Energy bounds for the spin-1 transverse-field Ising chain with bonds from the substitution A → AAB, B → ABA

An infinite chain has spins Sₙ of length 1 (ħ = 1). A bond of type A adds −0.25 SˣₙSˣₙ₊₁ to H, and one of type B adds −SˣₙSˣₙ₊₁. Each site adds −1.5 Sᶻₙ. The letters are those of the infinite word that A → AAB, B → ABA generates. Bound the ground-state energy per site, e.

Bounds are rounded outwards (lower ones down, upper ones up). Gaps come from the printed bounds.

The word begins AABAABABAAABAABABAAABABA. The letter counts transform by [[2, 2], [1, 1]], with leading eigenvalue 3, so A and B have frequencies 2/3 and 1/3. Counting longer words in the substituted ones gives theirs likewise. Share each term equally among the windows of three spins that hold it. H is the sum of the windows' operators, so e is at least the mean of their lowest levels.

bonds | frequency | operator | lowest level
AA | 1/3 | −0.125 Sˣ₁Sˣ₂ − 0.125 Sˣ₂Sˣ₃ − 0.5 Sᶻ₁ − 0.5 Sᶻ₂ − 0.5 Sᶻ₃ | −1.5080
AB | 1/3 | −0.125 Sˣ₁Sˣ₂ − 0.5 Sˣ₂Sˣ₃ − 0.5 Sᶻ₁ − 0.5 Sᶻ₂ − 0.5 Sᶻ₃ | −1.5734
BA | 1/3 | −0.5 Sˣ₁Sˣ₂ − 0.125 Sˣ₂Sˣ₃ − 0.5 Sᶻ₁ − 0.5 Sᶻ₂ − 0.5 Sᶻ₃ | −1.5734

So e ≥ −1.5516.

On four spins equal shares give −1.5454. Shares may depend on the word, if they still add up along the chain. These optimized and rounded ones do better:

bonds | frequency | operator | lowest level
AAA | 1/9 | −0.05 Sˣ₁Sˣ₂ − 0.15 Sˣ₂Sˣ₃ − 0.05 Sˣ₃Sˣ₄ − 0.75 Sᶻ₂ − 0.75 Sᶻ₃ | −1.5079
AAB | 2/9 | −0.05 Sˣ₁Sˣ₂ − 0.1 Sˣ₂Sˣ₃ − 0.05 Sˣ₃Sˣ₄ − 0.7 Sᶻ₂ − 0.15 Sᶻ₃ − 0.05 Sᶻ₄ | −0.9083
ABA | 1/3 | −0.1 Sˣ₁Sˣ₂ − 0.9 Sˣ₂Sˣ₃ − 0.1 Sˣ₃Sˣ₄ − 0.05 Sᶻ₁ − 1.3 Sᶻ₂ − 1.3 Sᶻ₃ − 0.05 Sᶻ₄ | −2.7865
BAA | 2/9 | −0.05 Sˣ₁Sˣ₂ − 0.1 Sˣ₂Sˣ₃ − 0.05 Sˣ₃Sˣ₄ − 0.05 Sᶻ₁ − 0.15 Sᶻ₂ − 0.7 Sᶻ₃ | −0.9083
BAB | 1/9 | −0.05 Sˣ₁Sˣ₂ − 0.05 Sˣ₂Sˣ₃ − 0.05 Sˣ₃Sˣ₄ − 0.05 Sᶻ₁ − 0.1 Sᶻ₂ − 0.1 Sᶻ₃ − 0.05 Sᶻ₄ | −0.3132

So e ≥ −1.5349.

From above, cut the chain into blocks in symmetrized ground states, so that cut bonds average to zero. For example, open blocks have ground energies −3.005 for A, −3.087 for B, −6.016 for AAA, −6.098 for AAB, −6.099 for ABA and −6.181 for BAB. Optimized cuts give e ≤ −1.5294 for blocks of up to 2 spins, −1.5313 for 4, −1.5320 for 6, −1.5322 for 8 and −1.5324 for 10. With up to six, the main blocks are ABABA (52% of the spins), ABAAB (32%) and BAAAB (15%). After 6 substitutions A and B become blocks of 729 and 729 spins that tile the chain with the frequencies of A and B. On them, matrix-product states of bond dimension 16 have energies of at most −1117.5845 and −1117.5021, so the mean energy over the mean length gives e ≤ −1.53300.

In the optimized lower bounds below, each window may pass to the next any operator on their common spins, which can beat the shares printed above. A gap is the distance to −1.53300, as a fraction of |e| ≈ 1.53300.

spins | words | equal shares | gap | optimized | gap | time
3 | 3 | −1.5516 | 1.2% | −1.5353 | 0.15% | 0.08 s
4 | 5 | −1.5454 | 0.81% | −1.53344 | 0.029% | 0.4 s

Hence −1.53344 ≤ e ≤ −1.53300. The lower bound comes from the optimized windows of four spins in this table, by a separate certificate that is not printed.